A strict-correlation bound on the ground state of three electrons hopping on 11 sites of a triangular lattice

A finite lattice model has three spin-½ electrons, at most two per site. Along two unit vectors at 60°, the sites are A (4,0), B (2,1), C (3,1), D (4,1), E (2,2), F (3,2), G (1,3), H (2,3), J (1,4), K (2,4), L (0,5):

     A
  B C D
   E F
  G H
   J K
  L

The Coulomb pair energy 60/r is rounded to w = 60, 35, 30, 23, 20, 17, 17, 15, 13 at squared distances r² = 1, 3, 4, 7, 9, 12, 13, 16, 21. A pair on one site has w = 90. An attraction −w to each of B, K and L (−90 on the site itself) gives the rounded site energies v = A −65, B −127, C −100, D −68, E −113, F −90, G −105, H −120, J −143, K −145, L −142. With n_i counting the particles on site i, the Hamiltonian is Ĥ = T + Σ v_i n_i + W, where W is the total repulsion and T hops with amplitude −t = −10 along the bonds AC, AD, BC, BE, CD, CE, CF, DF, EF, EG, EH, FH, GH, GJ, HJ, HK, JK, JL. E₀ is its lowest eigenvalue.

Bounds are rounded outwards (lower ones down, upper ones up). Gaps come from the printed numbers.

The pair energies are
   A  B  C  D  E  F  G  H  J  K  L
A 90 35 60 60 30 35 20 23 17 17 13
B    90 60 30 60 35 35 30 23 20 17
C       90 60 60 60 30 35 23 23 17
D          90 35 60 23 30 20 23 15
E             90 60 60 60 35 30 23
F                90 35 60 30 35 20
G                   90 60 60 35 35
H                      90 60 60 30
J                         90 60 60
K                            90 35
L                               90

Upper bounds. Without hopping, the best configuration (list of occupied sites) is BKL, with repulsion 20 + 17 + 35 = 72 and site energy −414, so E₀ ≤ −342. A trial vector from diagonalizing 605 states of least |S_z| gives E₀ ≤ −364.63, with ⟨n⟩ = A 0.01, B 0.69, C 0.15, D 0.01, E 0.13, F 0.02, G 0.03, H 0.14, J 0.30, K 0.69, L 0.83. Gaps are relative to the 22.63 that hopping gains.

Lower bounds. For any potential u, Ĥ = (T + Σ (v_i + u_i) n_i) + (W − Σ u_i n_i). The first part describes free fermions, and is at least the sum of its lowest filled levels, which are rounded down here. The second is classical, and is at least its minimum over the 275 configurations.
1. Take u = 0. The filled levels sum to −2·164.16 − 145.08 = −473.40. The classical minimum is 62, at BDL. So E₀ ≥ −411.40 (gap 207%).
2. Take u = −v, which leaves bare hopping. The filled levels sum to −2·38.00 − 25.25 = −101.25. The classical minimum is 72 − 414 = −342, at BKL. So E₀ ≥ −443.25 (gap 347%).
3. Take the mean field of the trial occupations, Σ_{j≠i} w_ij ⟨n_j⟩ + 45⟨n_i⟩, rounded and shifted: u = (0, 19, 31, 6, 49, 32, 49, 58, 70, 40, 33). The filled levels sum to −2·116.25 − 113.88 = −346.38. The classical minimum is 118 − 159 = −41, at CHJ. So E₀ ≥ −387.38 (gap 101%).
4. Maximize over u, which is Kohn–Sham theory with the strictly correlated functional, and round: u = (0, 21, 24, 7, 37, 22, 43, 42, 61, 37, 30). The filled levels sum to −2·121.15 − 115.73 = −358.03. The classical minimum is 82 − 98 = −16, at AEJ (tied with 9 others). So E₀ ≥ −374.03 (gap 42%).

Before u is rounded, mixtures of the free ground states and of the classical minima share one density, A 0.01, B 0.60, C 0.18, D 0.02, E 0.22, F 0.08, G 0.06, H 0.25, J 0.33, K 0.64, L 0.61 (uncertified). The determinant of the filled levels is itself a trial state, with energy at most −347.5. The gap of 9.40 has two sources: the trial vector lies 5.93 above step 4's sum of levels and 3.47 above its classical minimum. Eight of the vector's likeliest configurations are
configuration | repulsion W | Σu | W − Σu above its minimum | probability
BKL | 20 + 17 + 35 = 72 | 88 | 0 | 0.380
BJL | 23 + 17 + 60 = 100 | 112 | 4 | 0.084
CKL | 23 + 17 + 35 = 75 | 91 | 0 | 0.081
BHL | 30 + 17 + 30 = 77 | 93 | 0 | 0.078
EKL | 30 + 23 + 35 = 88 | 104 | 0 | 0.075
BJK | 23 + 20 + 60 = 103 | 119 | 0 | 0.071
CJL | 23 + 17 + 60 = 100 | 115 | 1 | 0.020
BJJ | 23 + 23 + 90 = 136 | 143 | 9 | 0.017

Changing the hopping, with u optimized anew and each gap relative to that hopping's gain:
t | E₀ ≥, with u = 0 | E₀ ≥, best u | E₀ ≤ | gap
1 | −372.4 | −342.245 | −342.171 | 43%
3 | −378.5 | −344.34 | −343.64 | 43%
10 | −411.4 | −374.03 | −364.63 | 42%
30 | −587.8 | −549.64 | −525.04 | 13%
100 | −1283.3 | −1240.97 | −1216.08 | 2.8%